Choosing N-representability conditions beyond P, Q and G: 5 electrons in 5 orbitals of the thioformyl radical with its C–H bond stretched to 1.60 Å

The thioformyl radical (CHS, SMILES [CH]=S), with its C–H bond stretched from 1.08 to 1.60 Å. Bond lengths in Å: C–S 1.56. We keep 5 electrons in 5 localized ROHF/6-31G* orbitals of the doublet, and freeze the other 18. Filled in the mean field: 1 = σ(C–H), 2 = π(C–S). Half filled: 3 = σ*(S–C–H). Empty: 4 = π*(C–S), 5 = σ*(C–H).

H = Σ h_pq E_pq + ½ Σ (pq|rs)(E_pq E_rs − δ_qr E_ps), where E_pq = a_p†a_q + b_p†b_q, and a and b annihilate up and down electrons. Our bounds are for this finite model, defined by these rounded integrals, with h_pq = h_qp, (pq|rs) = (qp|rs) = (rs|pq) and all others zero. All energies are in millihartree.
h11 = −2140, h22 = −1751, h33 = −1752, h44 = −1726, h55 = −1630, h13 = 121, h15 = −219, h24 = −246, h35 = −59
(11|11) = 558, (11|22) = 294, (11|33) = 417, (11|44) = 404, (11|55) = 504, (22|22) = 419, (22|33) = 320, (22|44) = 399, (22|55) = 307, (33|33) = 424, (33|44) = 393, (33|55) = 404, (44|44) = 478, (44|55) = 393, (55|55) = 517
(12|12) = 14, (13|13) = 82, (14|14) = 45, (15|15) = 113, (23|23) = 10, (24|24) = 109, (25|25) = 7, (34|34) = 26, (35|35) = 75, (45|45) = 18
(11|13) = −9, (11|15) = 62, (11|24) = 110, (11|35) = −46, (22|13) = −31, (22|15) = 53, (22|24) = −15, (22|35) = 51, (33|13) = −57, (33|15) = 34, (33|24) = 70, (33|35) = 17, (44|13) = −62, (44|15) = 91, (44|24) = 74, (44|35) = 46, (55|13) = 18, (55|15) = 31, (55|24) = 89, (55|35) = −39
(12|14) = 25, (12|23) = −6, (12|25) = 5, (12|34) = −12, (12|45) = 11, (13|15) = −52, (13|24) = −26, (13|35) = −46, (14|23) = −11, (14|25) = 10, (14|34) = −23, (14|45) = 19, (15|24) = 35, (15|35) = 50, (23|25) = 2, (23|34) = 10, (23|45) = −2, (24|35) = −5, (25|34) = −1, (25|45) = 8, (34|45) = −1

How cheaply can we bound the energy E of the lowest doublet to within 4? The variational 2-RDM (two-electron reduced density matrix) lower bound, or bootstrap, is a semidefinite program. Its unknowns are the one- and two-body moments (expectation values), and it minimizes ⟨H⟩ under conditions that the true state meets. The moments that it finds, the minimizer, need not be those of any state. They can be taken real, and averaged over spin rotations and the changes of orbitals' signs that leave H unchanged. For an open shell, averaging over rotations makes the program smaller but the bound weaker. We start with the sum rules ⟨N⟩ = 5, ⟨E_pq N⟩ = 5⟨E_pq⟩ and ⟨S²⟩ = ¾, and with ⟨O†O⟩ ≥ 0 for every O that removes two electrons (the P condition), adds two (Q) or moves one (G). At each step we try further conditions, going on to larger ones, up to a limit, if none gains much. We shortlist them by their results, and from that list keep the cheapest that meets the target, or else the cheapest that gains at least nine tenths as much as the best.

For orbital 1, say, α1 = a1†a1, β1 = b1†b1, α1′ = 1 − α1, n1 = E11, m1 = 2 − n1, q1 = n1 − 1, S1 is its spin, and z1, s1 and d1 project on zero, single and double occupation. A configuration lists the number of electrons in each orbital. The upper bound comes from a truncated configuration-interaction (CI) trial state, here CI in the configurations 22100, 20120, 02102, 21110, 12101, 12002, 11111, 02201, 11210, 12020, 02120 and 12200, at −6079.06. Its main configurations, with their weights rounded down, are 22100 92.7%, 20120 2.7%, 02102 1.1%, 12101 0.86%, 21110 0.73%, 12002 0.44%. We build several such states with the help of full CI, which is affordable here, and pick one with a small error. Full CI also guides the search, by showing how much is left to gain. Numbers are computed in floating point unless they are called proved. Proved bounds are rounded outwards. Unproved energies and gains can be off by 1 in their last digit, as we round them so that they add up. Working uses the printed numbers, an expectation value given without working uses the unrounded moments, and a 0 may be a small number rounded.

Step 1. P, Q and G give −6095.40, which leaves a gap of 16.34. We show a few of the moments, rounded, in units of 10⁻³. We mostly pick ones that differ a lot from the trial state's, or that a test below depends on.
moment | meaning | trial state | minimizer
z1 | σ(C–H) empty | 17 | 33
m1m2 | holes in σ(C–H) times holes in π(C–S) | 6 | 77
m1n4 | holes in σ(C–H) times electrons in π*(C–S) | 15 | 98
m1n5 | holes in σ(C–H) times electrons in σ*(C–H) | 76 | 119
S1·S4 | spin correlation of σ(C–H) and π*(C–S) | 1 | 5
E42² | a pair from π(C–S) to π*(C–S) | −318 | −366
E51² | a pair from σ(C–H) to σ*(C–H) | −210 | −273
Against the trial state, the minimizer changes the terms of H that move no electrons by +20.8. Among the others, it saves most on moving a pair from σ(C–H) to σ*(C–H) (−7.1), then a pair from π(C–S) to π*(C–S) (−5.3), then a pair from σ(C–H) to π*(C–S) (−4.6).

Erdahl's T1 condition is ⟨O†O + OO†⟩ ≥ 0 for any sum O of products of three annihilators. The three-body terms cancel. T2 is like T1, but for products of a creator followed by two annihilators. The negative eigenvalues of the whole T1 matrix, over spin orbitals, add up to −381 in those units, with most weight on products of the orbitals 145 (20%), 135 (9%), 235 (7%) and 234 (7%). Those of T2 add up to −1653, led by 2†15 (6%), 1†24 (5%), 1†14 (5%) and 4†24 (4%).

To find the numbered tests, we scan thousands of simple inequalities at the minimizer, and pick a few that it breaks, favouring short ones with a large estimated gain. For contrast, we sometimes add one that it meets.

(1) W = S1·S3 − 3 S1·S4 vanishes unless σ(C–H) has an unpaired electron. If only orbital 3 has one too, W ≥ −¾, and if only 4 has, W ≥ −¾. If both have, W is −½ in the quartet and ½ ± ½√13 in the doublets. So, rounding down, W ≥ −(11/8) s1.
⟨(11/8) s1 + S1·S3 − 3 S1·S4⟩ = (11/8)(8) + (−11) − 3(5) = −15, which is impossible. The trial state gives 20.5.

(2) An odd number of electrons in σ(C–H), π*(C–S) and σ*(C–H) leaves a net spin. With Y = m1 − n4 − n5 + 1 and T = S1 − S4 + S5, Y + 2Tz is odd, so its square is at least 1, and averaging over rotations gives 3Y² + 4T² ≥ 3.
⟨Y²⟩ = ⟨1 + 3 m1 − n4 − n5 + 2 z1 + 2 d4 + 2 d5 − 2 m1n4 − 2 m1n5 + 2 n4n5⟩ = 1000 + 3(74) − 112 − 69 + 2(33) + 2(51) + 2(28) − 2(98) − 2(119) + 2(48) = 927
⟨T²⟩ = ⟨¾ s1 + ¾ s4 + ¾ s5 − 2 S1·S4 + 2 S1·S5 − 2 S4·S5⟩ = ¾(8) + ¾(11) + ¾(13) − 2(5) + 2(1) − 2(3) = 10
⟨3Y² + 4T² − 3⟩ = 3(927) + 4(10) − 3000 = −179, which is impossible. The trial state gives 151.

Braces limit O to some orbitals. Three sets in braces give the orbitals for each of O's three factors. Doublet or quartet limits O to that spin. We can ask that a few orbitals have a positive reduced density matrix, with only the electron numbers and spins that the other orbitals can complete. Its higher moments are new unknowns, shared with any other condition on those orbitals.
A condition's cost is its number of Lagrange multipliers: one for an equation or inequality, and r(r + 1)/2 for each spin block with r rows, which makes 1000 for P, Q and G. Its least eigenvalue is that of its matrix at the current minimizer, in the moments' units, with a row for each distinct product of operators. Its gain is the rise in the bound when we add it and solve again. A density matrix has a row for each allowed state. Higher moments are chosen to make the least eigenvalue as large as possible, even where kept conditions share them.
To search for good orbitals for a type of condition, we estimate the gains of many choices, solve with up to three of the most promising, and list the best. Other candidates may just take the orbitals of a numbered test. In all we solve with 18 conditions, and list 8.
condition | cost | least eigenvalue | gain
(2) for every choice of orbitals | 30 | – | 0.57
T1 on {1,3,5} | 37 | −9.2 | 1.93
quartet T2 on {1,2,3} | 45 | −14 | 1.90
(1) for every choice of orbitals | 60 | – | 0.45
density matrix of {1,3,5} | 103 | −0.99 | 3.14
density matrix of {1,3,4} | 103 | −1.7 | 2.83
quartet T2 on {1,2,5}†{1,3,5}{2,3,5} | 171 | −17 | 3.41
T2 on {1,2}†{1}{1,2,3,4,5} | 207 | −12 | 1.58
We keep the density matrix of {1,3,5}, and the gap falls to 13.20.

Step 2. The unit is now 10⁻⁴.
moment | meaning | trial state | minimizer
d4 | π*(C–S) doubly occupied | 301 | 489
m1m2 | holes in σ(C–H) times holes in π(C–S) | 61 | 671
m1n4 | holes in σ(C–H) times electrons in π*(C–S) | 147 | 794
m2n4 | holes in π(C–S) times electrons in π*(C–S) | 1222 | 1856
E42² | a pair from π(C–S) to π*(C–S) | −3176 | −3742

The negative eigenvalues of T1 add up to −2758, led by 145 (13%), 235 (11%), 134 (9%) and 234 (9%). Those of T2 add up to −13014, led by 4†24 (6%), 1†23 (5%), 1†14 (5%) and 2†15 (5%).

(3) The spin of σ(C–H) can couple to π*(C–S) only while that holds one electron, and S1·S4 is −¾ in a singlet and ¼ in a triplet. So S1·S4 ≤ ¼ s4.
⟨¼ s4 − S1·S4⟩ = ¼(111) − 61 ≈ −33, which is impossible. The trial state gives 21.8.

(4) This tests the amplitude for moving an electron from σ(C–H) to σ*(S–C–H) with the T2 operators u = E14a2, v = E34a2 and w = E41a2, writing (u,v) for ⟨u†v + vu†⟩.
(u,u) = ⟨m2 − ½ m1m2 + ½ m1n4 − ½ m2n4 − 2 S1·S4⟩ = 979 − ½(671) + ½(794) − ½(1856) − 2(61) = −9.5, which is already impossible
(v,v) = ⟨½ m2 + ½ n4 + ½ m2q3 − ½ m2n4 − ½ q3n4 − 2 S3·S4⟩ = ½(979) + ½(1088) + ½(179) − ½(1856) − ½(140) − 2(7) = 111
(w,w) = ⟨2 − m1 − m2 − n4 + ½ m1m2 + ½ m1n4 + ½ m2n4 − 2 S1·S4⟩ = 20000 − 752 − 979 − 1088 + ½(671) + ½(794) + ½(1856) − 2(61) = 18719.5
(u,v) = ⟨½ E31m2 + E41E34⟩ = ½(533) + (−109) = 157.5
(u,w) = ⟨E41²⟩ = −1232
(v,w) = ⟨E41E43⟩ = 855
For O = 12u − 8v + w, (O,O) = 144(−9.5) + 64(111) + 18719.5 − 192(157.5) + 24(−1232) − 16(855) = −49032.5, which is impossible. The trial state gives 13205.

We solve with 19 conditions, and list 9.
condition | cost | least eigenvalue | gain
(4) with any coefficients | 6 | −237 | 0.72
(3) for every choice of orbitals | 20 | – | 0.18
T1 on {1,3,4} | 37 | −90 | 0.26
quartet T2 on {1,2,3} | 45 | −160 | 1.82
density matrix of {1,3,4} | 103 | −13 | 3.03
(4) for every choice of orbitals | 120 | – | 0.70
quartet T2 on {1,2,5}†{1,3,5}{2,3,5} | 171 | −173 | 2.52
T2 on {2,4}†{1,3}{2,4} | 172 | −183 | 1.63
quartet T2 on {1,2}†{1,3,4,5}{2,3,4,5} | 210 | −175 | 2.71
We keep the density matrix of {1,3,4}, and the gap falls to 10.17.

Step 3.
moment | meaning | trial state | minimizer
m1m2 | holes in σ(C–H) times holes in π(C–S) | 61 | 517
m1n5 | holes in σ(C–H) times electrons in σ*(C–H) | 757 | 1030
n4n5 | electrons in π*(C–S) times electrons in σ*(C–H) | 36 | 520
E41² | a pair from σ(C–H) to π*(C–S) | −723 | −1199
E42² | a pair from π(C–S) to π*(C–S) | −3176 | −3687

The negative eigenvalues of T1 add up to −1612, led by 234 (15%), 145 (10%), 124 (9%) and 134 (9%). Those of T2 add up to −8163, led by 4†24 (7%), 2†24 (6%), 1†24 (5%) and 2†15 (5%).

(5) The spin of π(C–S) can't pair fully with σ(C–H), σ*(S–C–H) and π*(C–S) at once. They have spin j ≤ 3/2, and its product with a spin ½ is at least −(j + 1)/2. So S2·(S1 + S3 + S4) ≥ −(5/4) s2.
⟨(5/4) s2 + S1·S2 + S2·S3 + S2·S4⟩ = (5/4)(179) + (−106) + (−48) + (−52) = 17.75, so it holds. The trial state gives 38.

(6) This tests the amplitude for moving a pair from σ(C–H) to π*(C–S) with the T1 operators u = a1b1a5, v = a3a5b5 and w = a4b4a5.
(u,u) = ⟨α1β1α5 + α1′β1′α5′⟩ = ⟨½ n5 + z1 − ½ m1n5⟩ = 40
(v,v) = ⟨α3α5β5 + α3′α5′β5′⟩ = ⟨½ − ½ q3 − ½ n5 + d5 + ½ q3n5⟩ = 4848
(w,w) = ⟨α4β4α5 + α4′β4′α5′⟩ = ⟨1 − n4 − ½ n5 + d4 + ½ n4n5⟩ = 9351
(u,v) = ⟨−a3†b5†b1a1⟩ = ⟨−½ E31E51⟩ = −320
(u,w) = ⟨a4†b4†b1a1⟩ = ⟨½ E41²⟩ = −600
(v,w) = ⟨−a4†b4†b5a3⟩ = ⟨−½ E43E45⟩ = −56
For O = 17u + v + w, (O,O) = 289(40) + 4848 + 9351 + 34(−320) + 34(−600) + 2(−56) = −5633, which is impossible. The trial state gives 1363.

We solve with 21 conditions, and list 10.
condition | cost | least eigenvalue | gain
T1 on {1,2,4} | 37 | −24 | 0.12
quartet T2 on {1,2,3} | 45 | −34 | 0.32
quartet T1 | 55 | −40 | 0.25
T1 on {5}{1,3,4}{1,4,5} | 72 | −23 | 0.39
quartet T2 on {1,3,4}†{1,3,4}{2,3,4} | 171 | −71 | 0.83
T2 on {2,4}†{1,3,5}{1,3,5} | 192 | −91 | 1.04
quartet T2 on {1,2}†{1,3,4,5}{2,3,4,5} | 210 | −72 | 0.91
T1 on {1,2,3,4} | 220 | −80 | 1.27
T2 on {1,2,3,4,5}†{2}{1,2,4} | 380 | −56 | 0.81
T1 on {1,2}{1,2,3,5}{2,3,4,5} | 510 | −117 | 3.33
We keep T1 on {1,2}{1,2,3,5}{2,3,4,5}, and the gap falls to 6.84.

Step 4.
moment | meaning | trial state | minimizer
m2 | holes in π(C–S) | 678 | 908
n4 | electrons in π*(C–S) | 736 | 1002
m2n4 | holes in π(C–S) times electrons in π*(C–S) | 1222 | 1625
E41² | a pair from σ(C–H) to π*(C–S) | −723 | −958
E42² | a pair from π(C–S) to π*(C–S) | −3176 | −3492
Against the trial state, the minimizer changes the terms of H that move no electrons by +12.4. Among the others, it saves most on moving a pair from π(C–S) to π*(C–S) (−3.4), then a pair from σ(C–H) to σ*(C–H) (−2.6), then an electron from π(C–S) to π*(C–S) (−2.5).

The negative eigenvalues of T1 add up to −339, led by 244 (25%), 234 (16%), 115 (8%) and 135 (7%). Those of T2 add up to −1776, led by 1†24 (8%), 2†24 (8%), 4†15 (6%) and 4†24 (5%).

T2′ extends T2 by letting each of its two squares add its own single annihilators, on any of the same orbitals, to O.
(7) This tests the amplitude for moving a pair from σ(C–H) to π*(C–S) with the T2′ operators u = n4a1, v = m2a1, w = E14a4 and x = E34a4.
(u,u) = ⟨n4 + 2 d4⟩ = 1748
(v,v) = ⟨m2 + 2 z2⟩ = 1604
(w,w) = ⟨1 − ½ m1 − n4 + d4 + ½ m1n4⟩ = 9231
(x,x) = ⟨½ + ½ q3 − ½ n4 + d4 − ½ q3n4⟩ = 4870
(u,v) = ⟨m2n4⟩ = 1625
(u,w) = ⟨−E41²⟩ = 958
(u,x) = ⟨−E41E43⟩ = −496
(v,w) = 0
(v,x) = 0
(w,x) = ⟨½ E31 − ½ E31n4⟩ = 56
For O = 10u − 10v − w + x, (O,O) = 100(1748) + 100(1604) + 9231 + 4870 − 200(1625) − 20(958) + 20(−496) + 20(0) − 20(0) − 2(56) = −4891, which is impossible. The trial state gives 4105. Mixing in 4891/8996 ≈ 54% of the trial state would repair it, so alone it can close at most that much of the gap.

(8) This tests the amplitude for moving two electrons from σ(C–H) and σ*(S–C–H) to π*(C–S) with the T1 operators u = a2a4b4, v = a1b1a2, w = a1a2b3 and x = b1a2a3.
(u,u) = ⟨α2α4β4 + α2′α4′β4′⟩ = ⟨½ m2 + d4 − ½ m2n4⟩ = 15
(v,v) = ⟨α1β1α2 + α1′β1′α2′⟩ = ⟨1 − m1 − ½ m2 + z1 + ½ m1m2⟩ = 9237
(w,w) = ⟨α1α2β3 + α1′α2′β3′⟩ = ⟨½ − ¼ m1 − ¼ m2 + ½ q3 + ¼ m1m2 − ¼ m1q3 − ¼ m2q3 + ⅓ S1·S2 − ⅓ S1·S3 − ⅓ S2·S3⟩ = 4663
(x,x) = ⟨β1α2α3 + β1′α2′α3′⟩ = ⟨½ − ¼ m1 − ¼ m2 + ½ q3 + ¼ m1m2 − ¼ m1q3 − ¼ m2q3 − ⅓ S1·S2 − ⅓ S1·S3 + ⅓ S2·S3⟩ = 4679
(u,v) = ⟨a4†b4†b1a1⟩ = ⟨½ E41²⟩ = −479
(u,w) = ⟨−a4†b4†b3a1⟩ = ⟨−½ E41E43⟩ = −248
(u,x) = ⟨a4†b4†b1a3⟩ = ⟨½ E41E43⟩ = 248
(v,w) = ⟨−b3†b1 + b3†b1α1′ + b3†b1α2′⟩ = ⟨−½ E31 + ½ E31m1 + ⅓ E31m2 − ⅙ E32E21⟩ = −164
(v,x) = ⟨a3†a1 − a3†a1β1′ − a3†a1α2′⟩ = ⟨½ E31 − ½ E31m1 − ⅙ E31m2 − ⅙ E32E21⟩ = 186
(w,x) = ⟨−a1†b3†b1a3⟩ = ⟨⅔ S1·S3⟩ = −51
For O = 20u + v + w − x, (O,O) = 400(15) + 9237 + 4663 + 4679 + 40(−479) + 40(−248) − 40(248) + 2(−164) − 2(186) − 2(−51) = −15019, which is impossible. The trial state gives 948.

We solve with 19 conditions, and list 11.
condition | cost | least eigenvalue | gain
(7) alone | 1 | – | 0.09
(8) alone | 1 | – | 0.40
(7) with any coefficients | 10 | −24 | 0.09
quartet T1 | 55 | 6.1 | 0.00
density matrix of {1,2,4} | 103 | −1.2 | 0.14
(8) for every choice of orbitals | 120 | – | 0.40
T1 on {1,2,3,4} | 220 | −45 | 0.61
quartet T2 on {1,2,3,5} | 300 | −12 | 0.04
density matrix of {1,2,3,4} | 750 | −2.3 | 2.01
all of T1 | 875 | −57 | 1.56
T2 on {1,2,4}†{3,4}{1,2,3,5} | 1266 | −49 | 0.26
The last addition has cut the gain of quartet T1 from 0.25 to 0.00. We keep the density matrix of {1,2,3,4}, and the gap falls to 4.83.

Step 5.
moment | meaning | trial state | minimizer
m2 | holes in π(C–S) | 678 | 874
n4 | electrons in π*(C–S) | 736 | 941
m2n4 | holes in π(C–S) times electrons in π*(C–S) | 1222 | 1545
E42² | a pair from π(C–S) to π*(C–S) | −3176 | −3510
E51² | a pair from σ(C–H) to σ*(C–H) | −2102 | −2298

The negative eigenvalues of T1 add up to −92, led by 145 (17%), 245 (17%), 234 (16%) and 135 (11%). Those of T2 add up to −444, led by 2†24 (10%), 4†24 (10%), 5†15 (7%) and 5†45 (6%).

We solve with 14 conditions, and list 9.
condition | cost | least eigenvalue | gain
quartet T1 | 55 | 0.16 | 0.00
density matrix of {2,3,5} | 103 | −0.35 | 0.01
density matrix of {1,3,4,5} | 750 | −0.35 | 0.44
all of T1 | 875 | −16 | 0.42
T2 on {1,2,3,5}†{2,4}{3,4,5} | 1200 | −10 | 0.03
quartet T2 | 1275 | −12 | 0.08
T2 on {1,2,5}†{1,2,3,5}{1,2,3,4,5} | 3093 | −12 | 0.03
all of T2 | 9150 | −31 | 0.57
all of T2′ | 10455 | −52 | 1.51
We keep all of T2′, and the gap falls to 3.32.

These five additions cost 11921, and meet the target. Leaving out each addition in turn would lose 0.04, 0.00, 0.00, 0.10 and 1.51. So the density matrix of {1,2,3,4}, the costliest that the target can spare, could now be dropped, which would save 750 and leave a gap of 3.42. For comparison, P, Q and G would leave 5.37 with all of T1 at a cost of 875, or 3.45 with all of T2′ at a cost of 10455.

For the member of the multiplet with Sz = S, which S₊ annihilates, instead of the average over rotations, P, Q and G alone would cost 2795 and leave an energy gap of 7.71.

For the conditions that we kept, the Lagrange multipliers write H as a constant plus terms with nonnegative expectation values (a sum-of-squares certificate, too long to print). Rounding them and the trial state, checking in exact arithmetic and rounding the result outwards proves −6082.38 ≤ E ≤ −6079.05.
Evaluating the certificate in the trial state shows where the remaining gap is, rounded so as to add up: 0.06 in P, 0.09 in Q, 0.51 in G, 0.20 in the density matrix of {1,3,5}, 0.03 in the density matrix of {1,3,4}, 0.47 in the density matrix of {1,2,3,4} and 1.96 in all of T2′. The other condition has under 0.01. Full CI gives −6082.05, so 2.99 of the gap is the trial state's own error.